Intermediate Hamiltonians for the Pöschl–Teller well in two dimensions

In the continuum in two dimensions, H = −∇² + V(r) (ħ = 1, mass ½), with V(r) = −20 sech²(r). Bound the lowest level E with |m| = 1 and with |m| = 2, by splitting off a solvable Coulomb Hamiltonian H₀ and projecting the rest on N functions. Errors, in brackets, are relative to the binding energy.

Bounds are rounded outwards (lower ones down, upper ones up), and the Sturmians' κ and Z in the safe direction. Errors come from the printed numbers.

Write H = H₀ + W with W > 0. By Cauchy–Schwarz, W ≥ Σ|i⟩(B⁻¹)ᵢⱼ⟨j| for any N functions, where Bᵢⱼ = ⟨i|1/W|j⟩. Bazley takes H₀'s lowest eigenstates, so the levels are bounded below by those of an N×N matrix, but capped at the first level of H₀ that is left out. Ritz's upper bound uses ⟨i|W|j⟩ in place of B⁻¹. Integrals and eigenvalues are enclosed in interval arithmetic, and errors are measured from the middle of a validated node count's interval. The tables give that matrix's lowest eigenvalue, the cap, and the resulting bounds.

For |m| = 1, −6.033741 < E < −6.033740, and the next level is between −0.1406 and −0.1405. The base potential −9.5/r leaves W = 9.5/r − 20 sech²(r). H₀'s levels begin −361/36, −3.61 and −361/196, and its first two reduced radial functions are r^(3/2) e^(−19r/6) and (1 − 19r/15)r^(3/2) e^(−19r/10). In the first, ⟨1/W⟩ ≈ 0.581340, whose inverse 1.72016 replaces ⟨W⟩ ≈ 6.28467. For N = 2, with normalized functions, B ≈ [[0.581340, −0.0587812], [−0.0587812, 0.344315]] and B⁻¹ ≈ [[1.75038, 0.298823], [0.298823, 2.95533]].
N | matrix's lowest | cap | lower | Ritz | lower, next level
1 | −8.308 | −3.61 | −8.31 (38%) | −3.74 (38%) | −3.61 (2470%)
2 | −8.289 | −361/196 | −8.29 (37%) | −4.58 (24%) | −1.85 (1220%)
3 | −8.275 | −361/324 | −8.28 (37%) | −4.76 (21%) | −1.115 (693%)
4 | −8.267 | −361/484 | −8.27 (37%) | −4.83 (20%) | −0.746 (431%)
6 | −8.259 | −361/900 | −8.26 (37%) | −4.88 (19%) | −0.644 (358%)

The deeper base −36/r, tuned for N = 6, has the levels −144, −51.84 and −1296/49. In its lowest state, ⟨1/W⟩ ≈ 0.00520167, whose inverse 192.246 replaces ⟨W⟩ ≈ 268.663. For N = 2, with normalized functions, B ≈ [[0.00520167, −0.00220800], [−0.00220800, 0.0178171]] and B⁻¹ ≈ [[202.920, 25.1471], [25.1471, 59.2422]].
N | matrix's lowest | cap | lower | Ritz | lower, next level
1 | 48.25 | −51.84 | −51.9 (760%) | 125 (2170%) | −51.9 (36800%)
2 | −2.837 | −1296/49 | −26.5 (339%) | −0.05 (99%) | −26.5 (18800%)
3 | −6.03252 | −16 | −16.00 (165%) | −5.996 (0.63%) | −16.0 (11300%)
4 | −6.0463 | −1296/121 | −10.72 (78%) | −6.020 (0.23%) | −10.8 (7580%)
6 | −6.0464 | −5.76 | −6.047 (0.22%) | −6.021 (0.21%) | −5.76 (4000%)
The cap sets the lower bound on E at N = 1, 2, 3 and 4.

Bound Coulomb states are not complete, but the Sturmians Sₙ, which are r^(3/2) e^(−κr) times Laguerre polynomials orthonormal in the weight 1/r, are. With a base −Z/r, they make H₀ + κ² diagonal, with entries 2κ(n + 1.5) − Z for n = 0, 1, …. Projecting W on Sₙ/r then proves E ≥ −κ² if that diagonal plus B⁻¹ is positive, and no omitted entry is negative. Any Z ≥ 9 keeps W positive, and Z is taken about as large as the omitted entries allow. The Ritz column uses its own κ, at which −κ² is its result. For N = 1, κ = 2.516 and Z = 12.5 give the entries −4.952 and 0.08, and B⁻¹ ≈ 4.95524 lifts the first to 0.0032. For N = 2, κ = 2.4622 and Z = 17.2 give the entries −9.8134, −4.889 and 0.0354. Then B ≈ [[0.10149346, −0.0068762637], [−0.0068762637, 0.087719370]], and the sum [[0.092059, 0.77648], [0.77648, 6.5719]] has determinant 0.0021.
N | κ | Z | lower | Sturmian Ritz | time
1 | 2.516 | 12.5 | −6.34 (5.1%) | −5.58 (7.5%) | 0.1 s
2 | 2.4622 | 17.2 | −6.063 (0.48%) | −5.67 (6.0%) | 0.3 s
3 | 2.4577 | 22 | −6.0403 (0.11%) | −5.984 (0.82%) | 0.4 s
4 | 2.45692 | 27 | −6.0365 (0.046%) | −6.0255 (0.14%) | 0.7 s
6 | 2.456417 | 36 | −6.03399 (0.0041%) | −6.0303 (0.057%) | 1.1 s
From below, three Sturmians beat the best result with six bound states.

For |m| = 2, −1.3276 < E < −1.3275. With the base −9.5/r, H₀'s levels begin −3.61, −361/196 and −361/324, and its first two reduced radial functions are r^(5/2) e^(−19r/10) and (1 − 19r/35)r^(5/2) e^(−19r/14). In the first, ⟨1/W⟩ ≈ 0.524045, whose inverse 1.90823 replaces ⟨W⟩ ≈ 2.45823. For N = 2, with normalized functions, B ≈ [[0.524045, 0.105567], [0.105567, 0.467902]] and B⁻¹ ≈ [[1.99909, −0.451031], [−0.451031, 2.23896]].
N | matrix's lowest | cap | lower | Ritz
1 | −1.702 | −361/196 | −1.85 (39%) | −1.15 (13%)
2 | −1.708 | −361/324 | −1.71 (29%) | −1.20 (9.6%)
3 | −1.699 | −361/484 | −1.70 (28%) | −1.22 (8.1%)
4 | −1.693 | −361/676 | −1.70 (28%) | −1.234 (7.0%)
6 | −1.686 | −361/1156 | −1.69 (27%) | −1.242 (6.4%)
The cap sets the lower bound on E at N = 1.

The deeper base −20/r, tuned for N = 6, has the levels −16, −400/49 and −400/81. In its lowest state, ⟨1/W⟩ ≈ 0.0626967, whose inverse 15.9498 replaces ⟨W⟩ ≈ 19.8275. For N = 2, with normalized functions, B ≈ [[0.0626967, −0.0159204], [−0.0159204, 0.102914]] and B⁻¹ ≈ [[16.6020, 2.56826], [2.56826, 10.1142]].
N | matrix's lowest | cap | lower | Ritz
1 | −0.050 | −400/49 | −8.17 (515%) | 3.83 (389%)
2 | −1.3789 | −400/81 | −4.94 (272%) | −1.16 (13%)
3 | −1.3811 | −400/121 | −3.31 (149%) | −1.17 (12%)
4 | −1.3837 | −400/169 | −2.37 (79%) | −1.19 (10%)
6 | −1.3845 | −400/289 | −1.385 (4.3%) | −1.21 (8.9%)
The cap sets the lower bound on E at N = 1, 2, 3 and 4.

With Sturmians, the entries are 2κ(n + 2.5) − Z. For N = 1, κ = 1.37 and Z = 9.55 give the entries −2.7 and 0.04, and B⁻¹ ≈ 2.701647 lifts the first to 0.0016. For N = 2, κ = 1.23 and Z = 11 give the entries −4.85, −2.39 and 0.07. Then B ≈ [[0.1778525, 0.08059916], [0.08059916, 0.1881531]], and the sum [[2.12709, −2.98878], [−2.98878, 4.20512]] has determinant 0.012.
N | κ | Z | lower | Sturmian Ritz | time
1 | 1.37 | 9.55 | −1.88 (42%) | none found | 0.1 s
2 | 1.23 | 11 | −1.52 (14%) | none found | 0.2 s
3 | 1.186 | 13 | −1.407 (6.0%) | none found | 0.3 s
4 | 1.171 | 15.2 | −1.372 (3.3%) | −1.247 (6.1%) | 0.6 s
6 | 1.1593 | 19 | −1.344 (1.2%) | −1.281 (3.5%) | 1.1 s
From below, four Sturmians beat the best result with six bound states.